Josephson array at offset charge 1/2 on the lattice of corner-sharing octahedra: moment bootstrap

On the infinite lattice of corner-sharing octahedra (the anion sites of a cubic perovskite), each site has a phase θ and an integer charge n = −i∂/∂θ. A site has 8 neighbours. With ν = n − 1/2 and θ_ij = θ_i − θ_j,
H = ½ Σ ν_i² − 0.02 Σ_⟨ij⟩ cos θ_ij.
Bound the ground-state energy per site, e.

Bounds and proved ranges are rounded outwards (lower ends down, upper ends up). Gaps come from the rounded bounds.

A first lower bound is an uncertainty relation. Let C + iS = 0.02 Σ_j exp i(θ − θ_j) around a site, so that C² + S² ≤ 0.0256. For A = ν − i(0.9)S, A†A ≥ 0 reads ν² ≥ 0.9C − 0.81S². A site's energy is at least ½ν² − ½C ≥ 0.405C² − 0.05C − 0.010368, so e ≥ −0.012. Using instead ν² ≥ 1/4 and C ≤ 0.16 gives 0.045.

Trial states give the upper bounds 0.1034 from a mean-field product with ⟨n⟩ = 0.50 and |⟨exp iθ⟩| = 0.54; 0.1031 from a product of clusters of 4 sites.

The bootstrap works with the moments of a large periodic lattice's ground state, which stays a ground state when averaged over the space group, complex conjugation, the global phase and (θ, ν) → (−θ, −ν). Let 1 be a neighbour of site 0, with a prime for another such neighbour, and average over the choices. Products are Weyl-ordered. Then
e = ½⟨ν²⟩ − 0.08⟨cos(θ₀ − θ₁)⟩.
Minimizing this under constraints that the ground state obeys gives a lower bound. For any operators O, the matrix ⟨O†O′⟩ is positive (positivity), and ⟨[H, O]⟩ = 0 (stationarity). As no O can lower the energy, the matrix G(O, O′) = ½⟨O†[H, O′] + O′†[H, O]⟩ is positive too (stability). For example,
⟨[H, ν₀ exp i(θ₀ − θ₁)]⟩ = −0.01 − 0.07⟨cos(θ₁ − θ₁′)⟩ − ⟨ν₀ν₁ cos(θ₀ − θ₁)⟩ + ⟨ν₀² cos(θ₀ − θ₁)⟩ + 0.01⟨cos(2θ₀ − 2θ₁)⟩ + 0.07⟨cos(2θ₀ − θ₁ − θ₁′)⟩ = 0
G(ν, ν) = 0.08⟨cos(θ₀ − θ₁)⟩
G(exp(iθ), exp(iθ)) = 1/2
G(ν exp(iθ), ν exp(iθ)) = 1/8 + (3/2)⟨ν²⟩ + 0.08⟨cos(θ₀ − θ₁)⟩
G(exp(iθ), ν exp(iθ)) = 1/4 + ⟨ν²⟩

The first rung is positivity for the operators 1, ν₀, and ν_j and exp ±iθ_0j for the 8 neighbours j of site 0. Later rungs add stationarity and stability, which grow with the moments in use, and these groups of operators (not counting any that the first rung has):
phases (9 operators): exp iθ within one step
doubles (16 operators): exp 2iθ_ij on bonds at site 0
kicks (50 operators): exp iθ_i times 1, ν_i, ν_j or exp iθ_ij on the same bonds
currents (32 operators): ν_i exp ±iθ_ij there
integers: ⟨O†N(N − 1)O′⟩ is positive for phase factors O, as N = n₀ or n₀ + n_j is a whole number
Each dual certificate is checked in interval arithmetic. Its residual is controlled by a priori bounds from ⟨ν²⟩ ≤ 0.42, which holds because e is at most the energy of n = 0.

Each row keeps the earlier constraints. Where there was a choice, the first column shows the gap that each candidate would leave, and the best was taken. Gaps to 0.1031 are relative to the best trial state's gain over the state n = 0, which is 1/8 − 0.1031 = 0.0219.
gap if added | added | moments | largest matrix | e ≥ | gap | seconds (other candidates excluded)
– | first rung | 17 | 26 | −0.0053 | 495% | 0.02
phases 495%, doubles 488%, kicks 476%, currents 476%, integers 113%, stationarity 495%, stability 495% | integers | 118 | 26 | 0.0784 | 113% | 0.04
phases 113%, doubles 92%, kicks 37%, currents 48%, stationarity 113%, stability 113% | kicks | 140 | 50 | 0.0951 | 37% | 0.1
phases 37%, doubles 37%, currents 32%, stationarity 36%, stability 37% | currents | 145 | 58 | 0.0961 | 32% | 0.1
phases 32%, doubles 32%, stationarity 32%, stability 31% | stability | 339 | 58 | 0.0963 | 31% | 0.7
phases 31%, doubles 31%, stationarity 26% | stationarity | 339 | 58 | 0.0973 | 26% | 0.7
phases 26%, doubles 26% | doubles | 433 | 74 | 0.0973 | 26% | 1
– | phases | 433 | 74 | 0.0973 | 26% | 1
The last rung has 43 stationarity equations. Its gap is 475% without integers, 32% without stability, 31% without stationarity, 30% without currents, 28% without kicks and still 26% without doubles or without phases.

Some optimal moments of the first and last rungs follow. They are uncertified, and quantities at an optimum use their unrounded values. Extremizing a moment on the last rung, with the energy held below the best trial state's, proves a range for it. A dash marks a first-rung moment that isn't in e.
moment | first rung | last rung | proved range
⟨ν²⟩ | 0.011 | 0.253 | 0.250 to 0.268
⟨cos(θ₀ − θ₁)⟩ | 0.14 | 0.36 | 0.27 to 0.39
⟨ν₀ν₁⟩ | – | −0.03 | −0.09 to 0.08
⟨cos(2θ₀ − 2θ₁)⟩ | – | −0.011 | −0.044 to 0.054
At the last optimum, G(exp(iθ), ν exp(iθ))² ≤ G(exp(iθ), exp(iθ)) G(ν exp(iθ), ν exp(iθ)) reads 0.503² ≤ 0.500 × 0.533. In all, 0.0973 ≤ e ≤ 0.1031.

With integers, kicks, currents, stability and stationarity added, at other Josephson couplings:
factor | e ≥ | trial state's e | ⟨ν²⟩
1/4 | 0.1184 | 0.1199 | 0.2500 to 0.2533
1/2 | 0.1116 | 0.1145 | 0.2501 to 0.2574
2 | 0.066 | 0.078 | 0.252 to 0.298
4 | −0.007 | 0.017 | 0.26 to 0.37